Shooting with a truncated series for a quadratic-plus-quartic potential on the line

(a) A particle on the line has H = −d²/dx² + V with V = x⁴/2 + x²/2 (ħ²/2m = 1). E₀ is its lowest energy. Enclose E₀ with a few terms of a Taylor series.
(b) As in (a), with V = x⁴/2 + x².
(c) As in (a), with V = x⁴/2 + 4x².

(a) The ground state has no node, so work among even states. By symmetry all formulas are written for x > 0.

Solve (H − E)Pφ = 0 by a series P = Σcₙxⁿ with c₀ = 1, and cut it off, leaving (H − E)Pφ = Rφ. If P > 0 and R ≥ 0, Barta's inequality gives E₀ ≥ E. If R ≤ 0 up to a first zero of P, then Pφ cut off there is a trial state, and E₀ ≤ E.

With E = 1 and φ = e^(−x²/2), n(n − 1)cₙ = (2n − 4)cₙ₋₂ − (1/2)cₙ₋₄ + (1/2)cₙ₋₆. So c₂ = 0/2 = 0, c₄ = (−1/2)/12 = −1/24 and c₆ = (−1/3 + 1/2)/30 = 1/180. Stopping there,
  P = x⁶/180 − x⁴/24 + 1 = (x² − 7)²(x²/180 + 1/49) + 277x⁴/17640 + 17x²/1260 > 0
  R = x¹⁰/360 − 17x⁸/720 + 7x⁶/80 = (1/360)x⁶(x² − 17/4)² + 43x⁶/1152 ≥ 0
so E₀ ≥ 1.

With E = 6/5 and φ = e^(−x²/2), n(n − 1)cₙ = (2n − 21/5)cₙ₋₂ − (1/2)cₙ₋₄ + (1/2)cₙ₋₆. So c₂ = (−1/5)/2 = −1/10 and c₄ = (−19/50 − 1/2)/12 = −11/150. Stopping there,
  P(2) = 1 − 2/5 − 88/75 < 0
  −R = 11x⁸/300 + x⁶/75 + 11x⁴/500 ≥ 0 up to x = 2
so E₀ ≤ 6/5 = 1.2.

So 1.000 ≤ E₀ ≤ 1.200, a gap of 19% of the zero-point energy. Numerically (uncertified) E₀ ≈ 1.0542. On the same scale the lower bound misses it by 5.1%, and the upper by 14%.

(b) With E = 11/10 and φ = e^(−x²/4), n(n − 1)cₙ = (n − 13/5)cₙ₋₂ + (3/4)cₙ₋₄ + (1/2)cₙ₋₆. So c₂ = (−3/5)/2 = −3/10 and c₄ = (−21/50 + 3/4)/12 = 11/400. Stopping there,
  P = 11x⁴/400 − 3x²/10 + 1 = (11/400)(x² − 60/11)² + 2/11 > 0
  R = 11x⁸/800 − 207x⁶/1600 + 737x⁴/2000 = (11/800)x⁴(x² − 207/44)² + 45179x⁴/704000 ≥ 0
so E₀ ≥ 11/10 = 1.1.

With E = 13/10 and φ = e^(−3x²/4), n(n − 1)cₙ = (3n − 29/5)cₙ₋₂ − (5/4)cₙ₋₄ + (1/2)cₙ₋₆. So c₂ = (1/5)/2 = 1/10, c₄ = (31/50 − 5/4)/12 = −21/400 and c₆ = (−1281/2000 − 1/8 + 1/2)/30 = −177/20000. Stopping there,
  P(3) = 1 + 9/10 − 1701/400 − 129033/20000 < 0
  −R = 177x¹⁰/40000 + 243x⁸/16000 + 9089x⁶/200000 ≥ 0 up to x = 3
so E₀ ≤ 13/10 = 1.3.

So 1.100 ≤ E₀ ≤ 1.300, a gap of 16% of the zero-point energy. Numerically (uncertified) E₀ ≈ 1.2419. On the same scale the lower bound misses it by 11%, and the upper by 4.7%.

(c) With E = 2 and φ = e^(−3x²/4), n(n − 1)cₙ = (3n − 13/2)cₙ₋₂ + (7/4)cₙ₋₄ + (1/2)cₙ₋₆. So c₂ = (−1/2)/2 = −1/4 and c₄ = (−11/8 + 7/4)/12 = 1/32. Stopping there,
  P = x⁴/32 − x²/4 + 1 = (1/32)(x² − 4)² + 1/2 > 0
  R = x⁸/64 − 9x⁶/128 + 27x⁴/64 = (1/64)x⁴(x² − 9/4)² + 351x⁴/1024 ≥ 0
so E₀ ≥ 2.

With E = 21/10 and φ = e^(−x²), n(n − 1)cₙ = (4n − 81/10)cₙ₋₂ + (1/2)cₙ₋₆. So c₂ = (−1/10)/2 = −1/20 and c₄ = (−79/200)/12 = −79/2400. Stopping there,
  P(3) = 1 − 9/20 − 2133/800 < 0
  −R = 79x⁸/4800 + x⁶/40 + 187x⁴/8000 ≥ 0 up to x = 3
so E₀ ≤ 21/10 = 2.1.

So 2.000 ≤ E₀ ≤ 2.100, a gap of 4.8% of the zero-point energy. Numerically (uncertified) E₀ ≈ 2.0854. On the same scale the lower bound misses it by 4.1%, and the upper by 0.70%.